Ground-state bootstrap of a double well coupled to two harmonic modes

On the whole of ℝ³, with ħ = 1, H = ½(p_x² + p_y² + p_z²) + V and
  V = 0.5(x² − 2)² + 0.5(y − x²/2)² + 0.5(z − y)².
Bound the ground energy E₀ on both sides.

Bounds, including derived ones, are rounded outwards (lower ones down, upper ones up). Widths, growth factors and percentages come from the printed numbers, and keep two significant digits.

Expanded, V = 0.625x⁴ − 0.5x²y − 2x² + y² − yz + 0.5z² + 2. The ground state is invariant under x → −x. The partial derivatives of V are
  V_x = 2.5x³ − xy − 4x
  V_y = −0.5x² + 2y − z
  V_z = −y + z
Stationarity, ⟨[H, O]⟩ = 0, gives
  O = xp_x: ⟨p_x²⟩ = 2.5⟨x⁴⟩ − ⟨x²y⟩ − 4⟨x²⟩
  O = yp_y: ⟨p_y²⟩ = −0.5⟨x²y⟩ + 2⟨y²⟩ − ⟨yz⟩
  O = zp_z: ⟨p_z²⟩ = −⟨yz⟩ + ⟨z²⟩
  O = p_y: −0.5⟨x²⟩ + 2⟨y⟩ − ⟨z⟩ = 0
  O = p_z: −⟨y⟩ + ⟨z⟩ = 0
So E₀ = ⟨ε⟩, with ε = 1.875x⁴ − 1.25x²y − 4x² + 2y² − 2yz + z² + 2.

Every state has ⟨O†O⟩ ≥ 0, and the ground state also has ⟨O†[H, O]⟩ ≥ 0, as O cannot lower its energy. For O = ∂_x + W, with a polynomial W, these are ⟨P⟩ ≥ 0 and ⟨N⟩ ≥ 0, where
  P = xV_x + W² − W_x, N = ½V_xx − 2WV_x + 0.5|∇W|², and likewise in the other variables.

From below:
  O = ∂_x + 0.2x: P₁ = 2.5x⁴ − x²y − 3.96x² − 0.2
  O = ∂_y + 1.3y − 0.4z − 0.4x²: P₂ = 0.16x⁴ − 1.54x²y + 0.32x²z + 3.69y² − 2.04yz + 0.16z² − 1.3
  O = ∂_z − 0.4y + 0.8z − 0.2x²: P₃ = 0.04x⁴ + 0.16x²y − 0.32x²z + 0.16y² − 1.64yz + 1.64z² − 0.8
  ε − 0.5P₁ − 0.5P₂ − 0.5P₃ = 0.525x⁴ − 0.06x²y − 2.02x² + 0.075y² − 0.16yz + 0.1z² + 3.15
This equals 0.8 + vᵀGv, where the positive pivots of G's Gaussian elimination show that it is a sum of squares:
  v = (z, y, x², 1), G = [0.1, −0.08, 0, 0; −0.08, 0.075, −0.03, 0; 0, −0.03, 0.525, −1.01; 0, 0, −1.01, 2.35], pivots ≈ 0.10, 0.011, 0.44, 0.048
Hence E₀ ≥ 0.8.

From above:
  O = ∂_x + 1.35x: N₄ = −6.75x⁴ + 2.7x²y + 14.55x² − 0.5y − 1.08875
  O = ∂_y + 1.4y − 0.222z − 0.001x²: N₅ = −0.001x⁴ + 1.404x²y − 0.224x²z + 0.000002x² − 5.6y² + 3.688yz − 0.444z² + 2.004642
  O = ∂_z − 0.222y + 0.941z + 0.14x²: N₆ = 0.28x²y − 0.28x²z + 0.0392x² − 0.444y² + 2.326yz − 1.882z² + 0.9673825
  −ε − 0.29N₄ − 0.44N₅ − 0.7N₆ − 0.14V_y − 0.38V_z = 0.08294x⁴ − 0.34676x²y + 0.29456x²z − 0.17694088x² + 0.7748y² − 1.25092yz + 0.51276z² + 0.245y − 0.24z − 3.24347273
This equals −3.38 + vᵀGv:
  v = (z, y, x², 1), G = [0.51276, −0.62546, 0.14728, −0.12; −0.62546, 0.7748, −0.17338, 0.1225; 0.14728, −0.17338, 0.08294, −0.08847044; −0.12, 0.1225, −0.08847044, 0.13652727], pivots ≈ 0.51, 0.012, 0.037, 0.015
Hence E₀ ≤ 3.38.

Give weight 1 to x and weight 2 to y, z and each momentum. Both conditions, for all O up to a total weight, and stationarity, for products of two such O, form a semidefinite program in the moments. Its least and greatest ⟨H⟩ bound E₀, and its duals are checked exactly. The width between the bounds is relative to the zero-point energy, E₀ − min V ≈ 2.36.

constraints | free moments | lower | upper | width | seconds
⟨V⟩ with position moments only | 9 | 0 | none | — | 0.02
weight 2, without ⟨O†[H, O]⟩ ≥ 0 | 6 | 1.18 | none | — | 0.02
weight 2 (8 operators) | 6 | 1.18 | 2.80 | 0.69 | 0.05
weight 3 (14 operators) | 15 | 2.24 | 2.75 | 0.22 | 0.07
weight 4 (35 operators) | 31 | 2.364625 | 2.391 | 0.011 | 0.4
weight 5 (56 operators) | 69 | 2.3647118 | 2.36483 | 5.0×10⁻⁵ | 2
weight 6 (112 operators) | 107 | 2.36471377 | 2.36471378 | 4.2×10⁻⁹ | 16

Trial states give E₀ ≤ 2.50 (Hartree product) and E₀ ≤ 2.36471416 (34 oscillator states a variable). The bootstrap's upper bound passes the first at weight 4.

With constraints left out at weight 5, each bound's distance from the opposite end of the best interval, [2.36471377, 2.36471378], grows by the factor in brackets:

restriction | lower | upper
no O above weight 2 mixes variables | 2.326 (×20000) | 2.48 (×990)
no O above weight 2 mixes three variables | 2.364693 (×10) | 2.36506 (×3.0)
⟨O†[H, O]⟩ ≥ 0 only to weight 4, stationarity kept | 2.364625 (×45) | 2.391 (×230)
⟨O†O⟩ only to weight 4 | 2.364674 (×20) | 2.3660 (×11)
no O of weight 5 acts on y | 2.364643 (×36) | 2.389 (×210)

The same constraints bound other means. The further columns are uncertified.

mean of | certified at weight 5 | a loose optimum at weight 2, without ⟨O†[H, O]⟩ ≥ 0 | Hartree product state
y | [0.65431, 0.65441] | 1.02 | 0.64
z | [0.65431, 0.65441] | 1.02 | 0.64
x² | [1.30862, 1.30881] | 2.03 | 1.28
y² | [0.92663, 0.92676] | 1.48 | 0.77
z² | [1.13649, 1.13662] | 1.70 | 0.91
x²y² | [1.43924, 1.43961] | not fixed | 0.98
yz | [0.69436, 0.69449] | 1.25 | 0.41
x²z² | [1.64171, 1.64211] | not fixed | 1.17
x⁴ | [2.81113, 2.81167] | 4.12 | 2.69

The covariance of x² and y² is in [0.22628, 0.22701], so they are correlated. O = x + 0.08xy + 0.05xz − 0.12x³ has zero mean, ⟨O[H, O]⟩ ≤ 0.2624 and ⟨O²⟩ ≥ 0.9533, so E₁ − E₀ ≤ 0.276 (diagonalization gives 0.237). A Gaussian with variances 0.19, 0.35 and 0.5, centred at (−1.1, 0.76, 0.76), gives E₀ ≤ 2.667, above the best upper bound by 13% of the zero-point energy.